Blume–Emery–Griffiths model on the tetragonal hyperhoneycomb net, with J₁, J₁′, K₁ and D

The infinite tetragonal hyperhoneycomb net has sites (0,1,−1), (0,0,0), (0,0,2), (1,0,3), repeated with periods (2,0,0), (0,2,0) and (1,1,6), with metric R² = 3x² + 3y² + z². Each site has a spin S = 0 or ±1, and H = Σ J SᵢSⱼ + Σ K Sᵢ²Sⱼ² + Σ D Sᵢ², counting each pair once, with couplings labelled by symmetry class.

class | R² | example | pairs per site
1 | 4 | (0,1,−1) to (0,0,0), Δz = ±1 | 1
1′ | 4 | (0,0,0) to (0,0,2), Δz = ±2 | 1/2

Bound the ground-state energy per site, E₀, for (J₁, J₁′, K₁, D) = (−1, 1, 1, 1), (−4, −1, 1, 3) and (4, −1, −4, 1).

With spatial averages Q = ⟨S²⟩, C = ⟨SᵢSⱼ⟩ and X = ⟨Sᵢ²Sⱼ²⟩, the energy per site is E = J₁C₁ + (1/2)J₁′C₁′ + K₁X₁ + DQ. An inequality that holds in every state of a small cluster can be averaged over all the cluster's symmetry images. That makes it a linear constraint on these moments in any configuration, periodic or not. Below, a, b, c, … are the values on a cluster's sites, in order, and brackets give the classes of their pairs. Each step adds a constraint that the last optimum violates, and minimizes E again. The steps were picked from a wider search, with the final certificate known.

For (−1, 1, 1, 1), E = Q − C₁ + (1/2)C₁′ + X₁. Term by term, E ≥ −3/2 at the moments (Q, C₁, C₁′, X₁) = (0, 1, −1, 0).
On the pair a (0,1,−1), b (0,0,0) [in class 1], the integer N = b−a has ⟨N⟩ = 0 and ⟨N²⟩ = 2Q − 2C₁, so N(N−1) ≥ 0 gives L₁ = Q − C₁ ≥ 0. It was −1 at the last optimum; now linear programming gives E ≥ −1/2 at (0, 0, −1, 0).
On (0,0,0), (0,0,2) [in class 1′], a² + b² + 2ab ≥ 0 in all 3² states, so L₂ = Q + C₁′ ≥ 0. It was −1, but (1, 1, −1, 0) still reaches −1/2.
On the sites of L₁, −ab + a²b² ≥ 0 in all 3² states, so L₃ = −C₁ + X₁ ≥ 0. It was −1; now E ≥ 0 at (0, 0, 0, 0).
The certificate is E = (1/2)L₁ + (1/2)L₂ + (1/2)L₃ + (1/2)X₁, in which no term is negative. From above, a search of periodic cells suggests S = 0 everywhere. Per cell SᵢSⱼ sums to 0 over 4 and 0 over 2 pairs, which matches the optimum, so E₀ = 0.
Relative to the ordering energy (a uniformly random configuration’s energy minus this one’s), 10/9, the gap went 135%, 45%, 45%, 0, and dropping one constraint reopens it to 45% (L₂) or 45% (L₃). Dropping just L₁ costs nothing. For general couplings the multipliers are (2D − J₁′)/2 on L₁, J₁′/2 on L₂, (J₁′ − 2J₁ − 2D)/2 on L₃ and (2J₁ − J₁′ + 2K₁ + 2D)/2 on X₁. Varying K₁ alone, the proof holds for K₁ ≥ 1/2. Below 1/2 the structure is beaten by S = −1 where 2x + z ≡ 0, 3 mod 4; otherwise S = +1 (4-site cell), with moments (1, 1, −1, 1).

For (−4, −1, 1, 3), E = 3Q − 4C₁ − (1/2)C₁′ + X₁. With L₁ to L₃, E ≥ −1/2 at (0, 0, 1, 0).
The certificate is E + 1/2 = 3L₁ + L₃ + (1/2)(1 − C₁′). Take S = −1 everywhere. Per cell SᵢSⱼ sums to 4 over 4 and 2 over 2 pairs, and the moments are (1, 1, 1, 1), so E₀ = −1/2.
Relative to the ordering energy, 22/9 + 1/2 = 53/18, dropping one constraint reopens the gap to 102% (L₁) or 34% (L₃).

For (4, −1, −4, 1), E = Q + 4C₁ − (1/2)C₁′ − 4X₁. With L₁ to L₃, E ≥ −17/2 at (0, −1, 1, 1).
On the sites of L₂, (b−a)(b−a−1) ≥ 0 gives L₄ = Q − C₁′ ≥ 0. It was −1; now E ≥ −8 at (0, −1, 0, 1).
On the sites of L₁, a² + b² − 2a²b² ≥ 0 in all 3² states, so L₅ = Q − X₁ ≥ 0. It was −1; now E ≥ −15/2 at (1, −1, 1, 1).
The certificate is E + 15/2 = (1/2)L₄ + (1/2)L₅ + 4(1 + C₁) + (7/2)(1 − X₁). Take S = −1 where z ≡ 0 mod 2; otherwise S = +1 (4-site cell). Per cell SᵢSⱼ sums to −4 over 4 and 2 over 2 pairs, which matches the optimum, so E₀ = −15/2.
Relative to the ordering energy, −10/9 + 15/2 = 115/18, the gap went 16%, 7.8%, 0, and dropping one constraint reopens it to 7.8% (L₅). Dropping just L₄ costs nothing. As Q = 1 + L₅ − (1 − X₁), and Q ≤ 1 always, any configuration within ε of E₀ has 1 − (2/7)ε ≤ Q ≤ 1.

The searches whose results were kept took 0.3 s.